Casimir bounds for a Heisenberg magnet on a star with five arms

Site i has spin sᵢ and spin vector Sᵢ (ħ = 1). Enclose the lowest eigenvalue E₀ of
  (a) H = S₁·S₂ + S₁·S₃ + S₁·S₄ + S₁·S₅ + S₁·S₆, with all spins 3/2
  (b) H = S₁·S₂ + 5S₁·S₃ + 2S₁·S₄ + 5S₁·S₅ + 2S₁·S₆, with all spins 1/2
  (c) H = S₁·S₂ + S₁·S₃ + S₁·S₄ + S₁·S₅ + S₁·S₆, with spin 1/2 on site 1; 5/2 on sites 2, 3, 4, 5 and 6

Bounds are rounded outwards (lower ones down, upper ones up). Percentages come from the rounded numbers as printed.

(a) Giving each term its own lowest eigenvalue, E₀ ≥ −75/4. Larger blocks can do better, and the addition of angular momenta solves some of them.

If the spins of two groups of sites add up to p ≥ q, the scalar product of their spin vectors is at least −q(p + 1). Allowing stars (a site with some of its neighbours), write H as the sum of the left sides in
  S₁·(S₂ + S₃ + S₄ + S₅ + S₆) ≥ −(3/2)·(17/2) = −51/4
So E₀ ≥ −51/4 = −12.75.

For an upper bound, take the state with
  S₂ + S₃ + S₄ + S₅ + S₆ (spin 15/2) and S₁ coupled to spin 6 up, with scalar product −51/4 and ⟨S₁ᶻ⟩ = −9/7, ⟨S₂ᶻ⟩ = ⟨S₃ᶻ⟩ = ⟨S₄ᶻ⟩ = ⟨S₅ᶻ⟩ = ⟨S₆ᶻ⟩ = 51/35
In a group of sites at its largest spin p, Sᵢ acts as sᵢ/p times the group's spin, and an inner bond gives sᵢsⱼ. The moments follow from a rule: if spins p and q are coupled to total spin S with Sᶻ = S, the first has the mean z component [S(S+1) + p(p+1) − q(q+1)]/(2S + 2). This gives ⟨H⟩ = −51/20 − 51/20 − 51/20 − 51/20 − 51/20 = −51/4 = −12.75. The bounds meet, so E₀ = −51/4 = −12.75.

(b) Term by term, E₀ ≥ −45/4.

Allowing stars, write H as the sum of the left sides in
  3S₁·(S₃ + S₅) ≥ −3·(1/2)·2 = −3
  S₁·(S₃ + S₄ + S₅ + S₆) ≥ −(1/2)·3 = −3/2
  S₁·(S₂ + S₃ + S₄ + S₅ + S₆) ≥ −(1/2)·(7/2) = −7/4
The shared terms add up: 3 + 1 + 1 = 5 for S₁·S₃, S₁·S₅; 1 + 1 = 2 for S₁·S₄, S₁·S₆. So E₀ ≥ −25/4 = −6.25.

For an upper bound, take the state with
  S₃ + S₅ (spin 1) and S₁ coupled to spin 1/2 up, with scalar product −1 and ⟨S₁ᶻ⟩ = −1/6, ⟨S₃ᶻ⟩ = ⟨S₅ᶻ⟩ = 1/3
  S₂ᶻ = S₄ᶻ = S₆ᶻ = 1/2
A bond between separate factors of the state gives ⟨Sᵢᶻ⟩⟨Sⱼᶻ⟩. This gives ⟨H⟩ = (−1/6)·(1/2) + 5·(−1/2) + 2·(−1/6)·(1/2) + 5·(−1/2) + 2·(−1/6)·(1/2) = −65/12 ≤ −5.4166.

Hence −6.25 ≤ E₀ ≤ −5.4166, a gap of 15% of the trial energy's depth below the spectrum's mean (at 0). Numerically (uncertified) E₀ ≈ −5.7880, so the lower bound has 55% of the slack.

(c) Term by term, E₀ ≥ −35/4.

Allowing stars, write H as the sum of the left sides in
  S₁·(S₂ + S₃ + S₄ + S₅ + S₆) ≥ −(1/2)·(27/2) = −27/4
So E₀ ≥ −27/4 = −6.75.

For an upper bound, take the state with
  S₂ + S₃ + S₄ + S₅ (spin 10) and S₁ coupled to spin 19/2 up, with scalar product −11/2 and ⟨S₁ᶻ⟩ = −19/42, ⟨S₂ᶻ⟩ = ⟨S₃ᶻ⟩ = ⟨S₄ᶻ⟩ = ⟨S₅ᶻ⟩ = 209/84
  S₆ᶻ = 5/2
This gives ⟨H⟩ = −11/8 − 11/8 − 11/8 − 11/8 + (−19/42)·(5/2) = −557/84 ≤ −6.6309.

Hence −6.75 ≤ E₀ ≤ −6.6309, a gap of 1.8% of the trial energy's depth below the spectrum's mean (at 0). Numerically E₀ ≈ −6.7500, so the upper bound has all of the slack.